The ²M terms of g⁵ with a reversed quadrupole force: a test of Hund's first rule by pair counting

Five electrons occupy the 18 states of one l = 4 shell, without spin–orbit coupling. With n_λ the number of pairs of orbital angular momentum λ,
H = 79 n₀ − 100 n₁ − 46 n₂ − 53 n₃ + 23 n₄ + 31 n₅ + 72 n₆ − 2 n₇ − 38 n₈,
scaled and rounded from Coulomb repulsion on a sphere's surface, with the monopole part dropped and the quadrupole part reversed. Bound E, the lowest of the ten ²M terms, and compare it with the term that Hund's rules pick.

Bounds are rounded outwards (lower ones down, upper ones up), the certificate's collected terms down, and the distance to Hund's term down. Gaps and percentages come from the printed numbers.

Hund's term ⁶N occurs once and contains the determinant with m = 4, 3, 2, 1, 0 up. That has n₁ = 1/3, n₃ = 127/99, n₅ ≈ 2.91 and n₇ ≈ 5.48, so, from the unrounded numbers, E(⁶N) ≈ −22.19.

Minimizing ⟨H⟩ over mean n_λ ≥ 0, under conditions that every state obeys, bounds E from below. Of the 10 pairs, spin 1/2 makes Y = n₁ + n₃ + n₅ + n₇ = S(S + 1)/2 + 3·5·3/8 = 6 triplets. L = 9 fixes X = 2 n₁ + 6 n₂ + 12 n₃ + 20 n₄ + 30 n₅ + 42 n₆ + 56 n₇ + 72 n₈ at 90 + 5·3·20 = 390. So E ≥ −588.7, at n₁ = 13/3, n₇ = 5/3 and n₈ = 4. The squares of the charge and spin multipoles of rank k ≤ 8 can't be negative: G_k = 5 + 2 Σ R_k n_λ ≥ 0 and G′_k = 15 + 2 (Σ_(λ odd) − 3 Σ_(λ even)) R_k n_λ ≥ 0, with the 6j symbol R_k = 9(−1)^λ{4 4 λ; 4 4 k}. With v particles unpaired (the seniority), the quasi-spin Casimir gives n₀ = (5 − v)(15 − v)/36. The levels divide into 1 with v = 3 and 9 with v = 5, so n₀ ≤ 2/3.

Each step imposes the violated condition that raises the bound most. Bounds come from the unrounded minima.
1. G′₁ = 15 + (60 n₀ − 19 n₁ + 51 n₂ − 14 n₃ + 30 n₄ − 5 n₅ − 3 n₆ + 8 n₇ − 48 n₈)/10 is −11.1 there. Imposing G′₁ ≥ 0 gives E ≥ −494.7, at n₁ = 119/36, n₂ = 37/44, n₇ = 97/36 and n₈ = 139/44. In its place, G₈ (which was −1.9) would give −518.5 and G₃ (which was −0.73) would give −577.2.
2. G₃ = 5 − (770 n₀ + 539 n₁ + 167 n₂ − 191 n₃ − 365 n₄ − 245 n₅ + 119 n₆ + 392 n₇ − 196 n₈)/385 is −1.13 there. Imposing G₃ ≥ 0 gives E ≥ −476.9, at n₁ ≈ 2.80, n₂ = 37/44, n₃ ≈ 0.618, n₇ ≈ 2.58 and n₈ = 139/44.
Now all 16 hold. For a certificate, subtract the conditions with rounded multipliers, collect terms, and give all 10 pairs the lowest coefficient:
H ≥ H − 9.038 G′₁ − 15.81 G₃ − 29.54 (Y − 6) − 1.251 (X − 390)
≥ 450.510 + 56.392 n₀ − 92.736 n₁ − 92.742 n₂ − 92.743 n₃ − 44.123 n₄ − 41.612 n₅ + 27.056 n₆ − 92.729 n₇ − 92.739 n₈
≥ 450.510 − 10·92.743 ≥ −477.0. The unrounded certificate, which isn't printed, proves the stronger −476.9.

The best ²M vector in 55 determinants, with n_λ ≈ 0.0004, 1.06, 0.92, 0.86, 0.72, 1.00, 0.50, 3.09, 1.86, gives E ≤ −186.8. Its excess of 290.2 over −477.0 comes from the certificate's terms (multiplier times value in the unrounded state), led by 9.038·11.5 for G′₁ (36%), 119.799·0.496 for n₆ (20%), 51.131·0.999 for n₅ (18%), 15.81·2.52 for G₃ (14%) and 48.62·0.724 for n₄ (12%). The linear program (2 ms) leaves a gap of 176% of 164.6, that vector's distance to ⁶N. For O cubic in the fermion operators, O†O + OO† ≥ 0 has no three-body part. These T1 and T2 conditions (0.1 s) raise the bound to −418.3 (gap 141%).
So −396.2 ≤ E − E(⁶N) ≤ −164.6, with the lower bound from the run with T1 and T2, whose own certificate isn't printed. The trial state proves that ⁶N isn't the ground term.

Lower and upper bounds on the lowest term of each of these types, measured from ⁶N:
term | how many | linear program | + T1, T2 | at most
²H | 14 | −529.9 | −482.5 | −349.2
²I | 15 | −514.9 | −468.3 | −305.0
²K | 13 | −497.3 | −449.0 | −252.9
²L | 13 | −477.3 | −425.3 | −226.9
²M | 10 | −454.8 | −396.2 | −164.6
²N | 9 | −429.8 | −361.7 | −251.8
²O | 6 | −402.2 | −320.9 | −149.9
²Q | 5 | −372.2 | −274.4 | −115.8
²R | 3 | −339.7 | −223.9 | −49.4